Anderson's cluster bound for the four-state quantum Potts model on the infinite simple cubic lattice

Each site is bonded to its six nearest neighbours. Each site has one of four colours. A bond with equal colours has energy J, and each change of one site's colour has amplitude −h. Enclose the ground-state energy per site, e₀, for
  (a) J = −4; h = 6
  (b) J = −4; h = 4
  (c) J = −4; h = 3

Bounds are rounded outwards (lower ones down, upper ones up). Percentages come from the rounded numbers as printed.

(a) The lattice contains a square, with bonds 1–2, 1–4, 2–3, 3–4. Let K be the same model on this cluster, with J = −4; h = 2. Its couplings total ΣJ = −16, Σh = 8, which is what H has for 4/3 sites, counting half of each bond at a site. The lattice's symmetries reach every site and every bond, so all copies of K add up to a multiple of H. Hence e₀ is at least K's lowest level divided by that number of sites.

No off-diagonal element is positive, so by Perron–Frobenius some ground state is nonnegative and has every symmetry. Up to the site permutations (1 2 3 4) and (1 3), and renaming the colours, the amplitudes (with their weights) are ψ₁ on AAAA (4), ψ₂ on AAAB (48), ψ₃ on AABB (24), ψ₄ on AABC (96), ψ₅ on ABAB (12), ψ₆ on ABAC (48), ψ₇ on ABCD (24). The weight w counts the configurations that share an amplitude. K is symmetric for the squared norm Σ wψ², and ⟨K⟩ = Σ wψ(Kψ)/Σ wψ². On the amplitudes, K acts as
  (Kψ)₁ = −16ψ₁ − 24ψ₂
  (Kψ)₂ = −2ψ₁ − 12ψ₂ − 4ψ₃ − 8ψ₄ − 2ψ₅ − 4ψ₆
  (Kψ)₃ = −8ψ₂ − 8ψ₃ − 16ψ₄
  (Kψ)₄ = −4ψ₂ − 4ψ₃ − 12ψ₄ − 4ψ₆ − 4ψ₇
  (Kψ)₅ = −8ψ₂ − 16ψ₆
  (Kψ)₆ = −4ψ₂ − 8ψ₄ − 4ψ₅ − 4ψ₆ − 4ψ₇
  (Kψ)₇ = −16ψ₄ − 8ψ₆
For any positive ψ, the lowest level is a weighted average of the entry-by-entry ratios Kψ/ψ, as the overlap of ψ with that nonnegative ground state shows. So the least ratio is a lower bound (Barta). ψ = (63, 34, 32, 25, 21, 20, 20) gives Kψ = (−1824, −984, −928, −724, −592, −580, −560), so e₀ ≥ (−29)/(4/3) = −87/4 = −21.75.

For an upper bound, give every site the unnormalized amplitudes (1, 1, 1, 1). Two colours agree with probability 1/4, and the operator that sums all changes of a site's colour has the mean 3. With 3 bonds per site, e₀ ≤ −12·(1/4) − 6·3 = −21.

Hence −21.75 ≤ e₀ ≤ −21, a gap of 4.2% of the trial energy's depth below the spectrum's mean (at −3).

(b) The lattice contains a square, with bonds 1–2, 1–4, 2–3, 3–4. Let K be the same model on this cluster, with J = −12; h = 4. Its couplings total ΣJ = −48, Σh = 16, which is what H has for 4 sites.

Now
  (Kψ)₁ = −48ψ₁ − 48ψ₂
  (Kψ)₂ = −4ψ₁ − 32ψ₂ − 8ψ₃ − 16ψ₄ − 4ψ₅ − 8ψ₆
  (Kψ)₃ = −16ψ₂ − 24ψ₃ − 32ψ₄
  (Kψ)₄ = −8ψ₂ − 8ψ₃ − 28ψ₄ − 8ψ₆ − 8ψ₇
  (Kψ)₅ = −16ψ₂ − 32ψ₆
  (Kψ)₆ = −8ψ₂ − 16ψ₄ − 8ψ₅ − 8ψ₆ − 8ψ₇
  (Kψ)₇ = −32ψ₄ − 16ψ₆
ψ = (96, 34, 29, 20, 16, 15, 14) gives Kψ = (−6240, −2208, −1880, −1296, −1024, −952, −880), so e₀ ≥ (−65)/4 = −65/4 = −16.25.

For an upper bound, give every site the unnormalized amplitudes (1, 1, 1, 1). Two colours agree with probability 1/4, and the operator that sums all changes of a site's colour has the mean 3. With 3 bonds per site, e₀ ≤ −12·(1/4) − 4·3 = −15.

Hence −16.25 ≤ e₀ ≤ −15, a gap of 10% of the trial energy's depth below the spectrum's mean (at −3).

(c) The lattice contains a square, with bonds 1–2, 1–4, 2–3, 3–4. Let K be the same model on this cluster, with J = −4; h = 1. Its couplings total ΣJ = −16, Σh = 4, which is what H has for 4/3 sites.

Now
  (Kψ)₁ = −16ψ₁ − 12ψ₂
  (Kψ)₂ = −ψ₁ − 10ψ₂ − 2ψ₃ − 4ψ₄ − ψ₅ − 2ψ₆
  (Kψ)₃ = −4ψ₂ − 8ψ₃ − 8ψ₄
  (Kψ)₄ = −2ψ₂ − 2ψ₃ − 8ψ₄ − 2ψ₆ − 2ψ₇
  (Kψ)₅ = −4ψ₂ − 8ψ₆
  (Kψ)₆ = −2ψ₂ − 4ψ₄ − 2ψ₅ − 2ψ₆ − 2ψ₇
  (Kψ)₇ = −8ψ₄ − 4ψ₆
ψ = (97, 22, 16, 10, 8, 7, 6) gives Kψ = (−1816, −411, −296, −182, −144, −126, −108), so e₀ ≥ (−1816/97)/(4/3) = −1362/97 ≥ −14.0413.

For an upper bound, give every site the unnormalized amplitudes (6, 1, 1, 1). Two colours agree with probability 433/507, and the operator that sums all changes of a site's colour has the mean 14/13. With 3 bonds per site, e₀ ≤ −12·(433/507) − 3·(14/13) = −2278/169 ≤ −13.4792.

Hence −14.0413 ≤ e₀ ≤ −13.4792, a gap of 5.4% of the trial energy's depth below the spectrum's mean (at −3).